Certified correlations of the spin-½ Heisenberg bond-alternating chain with a staggered field along z

Each cell n ∈ ℤ has spins aₙ and bₙ of length ½ (ħ = 1), and

H = Σₙ [aₙ·bₙ + 0.5 (bₙ·aₙ₊₁ + aᶻₙ) − 0.5 bᶻₙ].

Bound the mean of O = aᶻₙ, averaged over n, in every ground state, and then other correlations.

Bounds, including those on probabilities, are rounded outwards (lower ones down, upper ones up). Widths and probabilities come from the printed bounds.

The spectrum of O runs from −0.5 to 0.5. A matrix-product state of bond dimension χ = 16 has energy at most U = −1.053403 per cell. A ground state of H is a trial state for H + tΣₙO, so if that operator's energy is at least L(t), then t⟨O⟩ ≥ L(t) − U.

For t = 0.25, that operator is the sum of the translates of

K = 0.12 a₁·b₁ + 0.88 a₂·b₂ + 0.32 b₁·a₂ + 0.18 b₂·a₃ − 0.06 aᶻ₁ + 0.89 aᶻ₂ − 0.08 aᶻ₃ − 0.12 bᶻ₁ − 0.38 bᶻ₂.

The lowest sectors of K begin at −1.158 for total Sᶻ = −½, −1.153 for ½ and −1.137 for 3/2. So ⟨O⟩ ≥ (−1.158 + 1.053403)/0.25 ≥ −0.419.

For t = −0.25, take

K = 0.14 a₁·b₁ + 0.86 a₂·b₂ + 0.3 b₁·a₂ + 0.2 b₂·a₃ − 0.08 aᶻ₁ + 0.41 aᶻ₂ − 0.08 aᶻ₃ − 0.14 bᶻ₁ − 0.36 bᶻ₂.

The lowest sectors of K begin at −0.958 for total Sᶻ = −½, −0.959 for ½ and −0.943 for 3/2. So ⟨O⟩ ≤ (−0.959 + 1.053403)/(−0.25) ≤ −0.377.

Averaged over translations, any state's density matrix on the consecutive sites a₁, b₁, a₂, b₂, a₃, b₃, a₄, b₄ (written a₁…b₄) has equal marginals on its first and last six spins. Minimizing the energy over all such matrices, at round values of t picked with hindsight from the optimization below, gives:

t | L(t) | ⟨O⟩
−0.05 | −1.03345 | ≤ −0.3990
−0.02 | −1.045407 | ≤ −0.3998
−0.01 | −1.049417 | ≤ −0.3986
0.01 | −1.057467 | ≥ −0.4064
0.02 | −1.061508 | ≥ −0.4053
0.05 | −1.07370 | ≥ −0.4060

With t optimized for each side (in places only coarsely), and shown rounded, the interval closes as follows. Each row rests on separate certificates, which are not printed. Widths are fractions of the operator's spectral range.

best cluster tried of each length, by L(0) | L(0) | best t found (lower, upper) | ⟨O⟩ | width | time
a₁b₁a₂ | −1.087 | 2.0, −0.51 | −0.474 to −0.320 | 15% | 0.06 s
a₁…b₂ | −1.0601 | 0.40, −0.27 | −0.430 to −0.346 | 8.4% | 0.07 s
a₁…a₃ | −1.05382 | 0.091, −0.082 | −0.411 to −0.391 | 2.0% | 0.2 s
a₁…b₃ | −1.05382 | 0.091, −0.082 | −0.411 to −0.391 | 2.0% | 0.2 s
a₁…a₄ | −1.053436 | 0.025, −0.024 | −0.4052 to −0.3998 | 0.54% | 0.6 s
a₁…b₄ | −1.053436 | 0.025, −0.024 | −0.4052 to −0.3998 | 0.54% | 3 s

Without any U, a₁…b₄ allows −0.5 to 0.5; with U = −0.87499 (χ = 1), −0.5 to −0.102; with U = −1.05257 (χ = 2), −0.416 to −0.388.

The same method bounds other means. The last two columns, from the density matrix that gives L(0) and from the trial state, are uncertified.

operator | spectral range | proved on a₁…b₄ | width | at L(0) | trial state
aₙ·bₙ | 1 | −0.5233 to −0.5151 | 0.82% | −0.5192 | −0.5192
bₙ·aₙ₊₁ | 1 | −0.2679 to −0.2590 | 0.89% | −0.2634 | −0.2632
aᶻₙ | 1 | −0.4052 to −0.3998 | 0.54% | −0.4025 | −0.4026
bᶻₙ | 1 | 0.3998 to 0.4052 | 0.54% | 0.4025 | 0.4026
aᶻₙbᶻₙ | 0.5 | −0.2411 to −0.2395 | 0.32% | −0.2403 | −0.2403
aˣₙbˣₙ + aʸₙbʸₙ | 1 | −0.2828 to −0.2750 | 0.78% | −0.2789 | −0.2788
bᶻₙaᶻₙ₊₁ | 0.5 | −0.1747 to −0.1704 | 0.86% | −0.1725 | −0.1726
bˣₙaˣₙ₊₁ + bʸₙaʸₙ₊₁ | 1 | −0.0946 to −0.0873 | 0.73% | −0.0909 | −0.0906
aᶻₙaᶻₙ₊₁ | 0.5 | 0.1616 to 0.1659 | 0.86% | 0.1637 | 0.1638

These averages over n have consequences. The spins aₙ and bₙ are entangled for at least some n, as −0.5151 < −0.25, the limit for separable states, and form a singlet with mean probability 76.5 to 77.4%. The spins bₙ and aₙ₊₁ are entangled for at least some n, as −0.259 < −0.25, and form a singlet with mean probability 50.9 to 51.8%. The spins aₙ and bₙ are entangled for at least some n, as −0.275 < −0.25.